Torsional levels of 2-phenyl-1,2,3-triazole

Let φ be the N–N–C–C dihedral angle of 2-phenyl-1,2,3-triazole (SMILES c1ccc(-n2nccn2)cc1). In cm⁻¹, on 2π-periodic functions,

H = −F d²/dφ² + V, F = 0.517, V = 674 − 810 cos 2φ + 123 cos 4φ + 13 cos 6φ.

V was fitted to MP2/def2-TZVP energies along a relaxed scan (rms error 2 cm⁻¹), and F to the inverse reduced moment of inertia; the rounded numbers define H. Let E₀ < E₁ < … be the levels whose states are even in φ and have period π. Bound the ground level E₀ and the spacings above it, and find what they prove about the shape of 2-phenyl-1,2,3-triazole. All claims are about this model, not about experiment.

Bounds, including derived ones, the tabulated min U and any figure marked "at least" or "at most", are rounded outwards (lower ones down, upper ones up). Percentages come from the printed numbers.

Between 0° and 90°, V peaks at 90° (1594.0). The well at 0° has V = 0.00 and V″ = 804.00, so its harmonic quantum is √(2·0.517·804.00) = 28.83 and its harmonic ground level 14.42.

For any S(φ), Barta's inequality with exp S gives E₀ ≥ min U, where U = V − 0.517(S″ + S′²). A cosine series S makes U a polynomial in cos 2φ, whose minimum is checked by Sturm's theorem.

S = 7.3 cos 2φ gives U ≈ 618.90 − 794.90 cos 2φ + 178.10 cos 4φ + 13.00 cos 6φ, with the minimum 14.51 at 7°.

S = 15.2188 cos 2φ − 1.92617 cos 4φ gives a U with the minima 15.53662 at 6° and 15.53687 at 19°.

S = 14.97133 cos 2φ − 1.824214 cos 4φ − 0.017862 cos 6φ gives a U with the minima 15.53755 at 5° and 15.53759 at 16°.

cosines in S | best min U found | distance to the upper bound 15.539438, relative to the zero-point energy 15.5 | time
1 | 14.5 | 6.7% | 90 ms
2 | 15.5366 | 0.018% | 100 ms
3 | 15.5375 | 0.013% | 200 ms
4 | 15.539365 | 0.00047% | 300 ms

Excited levels need another argument. Keep cos mφ for even m ≤ M. Within the omitted waves H ≥ 0.517m², and only the first 3 of them couple back, so a finite matrix bounds every level from below. That floor passes E₁ only from m ≈ √(84.19/0.517) = 12.8. The upper ends are Ritz values, and the results after this table use M = 40. Rows that would repeat the one above are left out.

M | E₀ | E₁ | time
8 | [−168, 20] | [22, 183] | 7 ms
16 | [−57, 16] | [15, 86] | 7 ms
24 | [15.539432, 15.539439] | [84.1860, 84.1889] | 10 ms
32 | [15.539437, 15.539438] | [84.188586, 84.188587] | 10 ms

In this table Barta's bound with 4 cosines is passed at M = 24. The lowest harmonic level, 14.42, is too low by at least 1.1.

With E₁ in [84.188586, 84.188587], the spacing E₁ − E₀ is 68.649 to 68.650. The same truncation works in the other sectors, where the bounds are subtracted before rounding. Among sin mφ with even m, the lowest level is 32.839 to 32.840 above E₀. Among cos mφ with odd m, the lowest level is at most 7×10⁻¹⁰ above E₀. Among sin mφ with odd m, the lowest level is 32.839 to 32.840 above E₀. E₀ is about 1578.5 below the lowest peak, at 90°.

Gaps and ratios use the printed bounds unless stated. Intermediate decimals and uncertified values are each rounded from full precision.